Exactly solvable pieces for the SU(5) Heisenberg model on the kagome lattice with bonds across the hexagons, J = (1, 1/4)

SU(5) spins, each with five colours, sit on the infinite kagome lattice with bonds across the hexagons. Its 2D cell has three sites (A1 to A3), and A2(0,1) is A2 shifted by (0,1) cells. Each cell's nine bonds form two symmetry classes:
class 1, J₁ = 1: A1–A2, A1–A2(0,1), A1–A3, A1–A3(−1,1), A2–A3, A2–A3(−1,0) (making a connected net)
class 2, J₂ = 1/4: A1–A1(1,0), A2–A2(1,−1), A3–A3(0,1) (diameters of the hexagons, making chains)
H = Σ J Pᵢⱼ counts each bond once, and Pᵢⱼ swaps two sites' colours. Bound the ground-state energy per site, e.

Decimal bounds are rounded outwards (lower ones down, upper ones up). Gaps and percentages come from the printed numbers.

Let pₖ be the mean of ⟨P⟩ over class k. The classes have 2 and 1 bonds per site, so e = 2p₁ + (1/4)p₂. An operator inequality on a small piece, averaged over its symmetry copies, constrains p₁ and p₂ in any state. Minimizing e under such constraints gives a lower bound. A piece's sites are numbered as listed. The sum C of all swaps within a set equals Σ (column − row) over the boxes of its Young diagram, which has at most five rows, and subsets' diagrams combine by the Littlewood–Richardson rule. Diagrams are given by row lengths, in the order of the C terms.

Single bonds allow −1 ≤ p₁, p₂ ≤ 1, so e ≥ −9/4, with the optimum p = (−1, −1).

Stars.
(a) On the six-arm star {A1, A2, A3, A1(1,0), A1(−1,0), A2(0,1), A3(−1,1)}, P₁₂+P₁₃+P₁₄+P₁₅+P₁₆+P₁₇ = C(1…7) − C(2…7) has minimum −4, at [2,2,1³] [2,2,1,1] (C = −9, −5) and [3,1⁴] [3,1³] (C = −7, −3), and next −3, for example at [2³,1] [2³] (C = −6, −3). Its bonds 1–2, 1–3, 1–6, 1–7 (class 1) and 1–4, 1–5 (class 2) give 4p₁ + 2p₂ ≥ −4, which the last optimum's −6 violates.
By p₁ ≥ −1 and (a), e = (3/2)p₁ + (1/8)(4p₁ + 2p₂) ≥ −3/2 − 1/2 = −2, now at p = (−1, 0).

Simplices gain nothing, as p = (−1, 0) still satisfies the one inequality kept for these pieces: 3p₁ ≥ −3, from equal weights on the triangle {A1, A2, A3}.

Complete multipartite pieces.
(b) On the complete bipartite graph of 3 + 3 sites {A1, A2(1,0), A3(0,1), A3, A1(1,0), A2(0,1)}, P₁₄+P₁₅+P₁₆+P₂₄+P₂₅+P₂₆+P₃₄+P₃₅+P₃₆ = C(1…6) − C(4…6) − C(1…3) has minimum −6, at [2,1⁴] [2,1] [1³] (C = −9, 0, −3), up to swapping like groups of sites, and next −5, at [2,2,1,1] [2,1] [2,1] (C = −5, 0, 0). Its bonds 1–4, 1–6, 2–4, 2–5, 3–5, 3–6 (class 1) and 1–5, 2–6, 3–4 (class 2) give 6p₁ + 3p₂ ≥ −6, which the last optimum's −6 just meets.
They gain nothing, as p = (−1, 0) still satisfies all 3 inequalities kept for these pieces. The others are 2p₁ + 2p₂ ≥ −4, from equal weights on the square {A1, A2(1,0), A1(1,0), A2(0,1)} (opposite corners first); and 3p₁ + p₂ ≥ −4, from equal weights on the square {A1, A2(1,0), A3, A1(1,0)} (opposite corners first).

Pieces with weighted inner bonds gain nothing, as p = (−1, 0) still satisfies all 8 inequalities kept for these pieces, which aren't listed here.

Trial states give upper bounds.
A group of n sites, antisymmetrized in n colours, has P = −1 inside. Between groups of n and m sites with s colours in common, ⟨P⟩ = s/(nm).
Colour {A1, A2(0,1), A3(−1,1)} with 1,2,3, {A2, A1(0,−1), A3(−1,0)} with 2,4,5 and {A3, A2(1,0), A1(1,−1)} with 1,4,5, and repeat by (1,1) and (1,−2). Then p₁ = (9 × (−1) + 6 × 1/9 + 3 × 2/9)/18 = −23/54 and p₂ = (6 × 1/9 + 3 × 2/9)/9 = 4/27, so e ≤ −22/27 < −0.8148.
Colour {A1, A1(0,1), A2(0,1), A3(0,1)} with 1,2,3,4 and {A2, A1(0,−1), A2(0,−1), A3(−1,0), A3(0,−1)} with 1,2,3,4,5, and repeat by (1,0) and (1,−3). Then p₁ = (10 × (−1) + 6 × 1/5 + 2 × 1/4)/18 = −83/180 and p₂ = (7 × 1/5 + 2 × 1/4)/9 = 19/90, so e ≤ −313/360 < −0.8694.
Random colours have e = 9/20, and the second state gains 95/72 on that.

Each row keeps the pieces above it, except in the last column. Gaps run from the exact fractions above to the −313/360 of the second state, relative to that gain.
pieces added | inequalities kept for these pieces (the strongest for each left side) | e ≥ | gap | e ≥ from these and single bonds
single bonds | 4 | −2.2500 | 105% | −2.2500
stars | 6 | −2.0000 | 86% | −2.0000
simplices | 1 | −2.0000 | 86% | −2.2500
complete multipartite pieces | 3 | −2.0000 | 86% | −2.0000
pieces with weighted inner bonds | 8 | −2.0000 | 86% | −2.2500
The last column also rests on:
  for complete multipartite pieces, e = (3/2)p₁ + (1/12)(6p₁ + 3p₂) ≥ −3/2 − 1/2 = −2
Of the inequalities kept in all rows together, 13 aren't printed above, as no bound in the table needs them.

So −2.0000 ≤ e ≤ −0.8694. The second state leaves slack 97/180 in p₁ ≥ −1 and 116/45 in (a). Multiplied by 3/2 and 1/8, that is 71% and 29% of the gap of 407/360. With e ≤ −313/360, single bonds and the lettered inequalities force p₁ ≤ −0.309. Separable pairs have p₁ ≥ 0, so there are entangled bonds in class 1.

Varying J₂ alone needs no new inequality. The bound is then a broken line:
J₂ | optimal p | e ≥
0 to 1 | (−1, 0) | −2
1 to 2 | (−1/2, −1) | −1 − J₂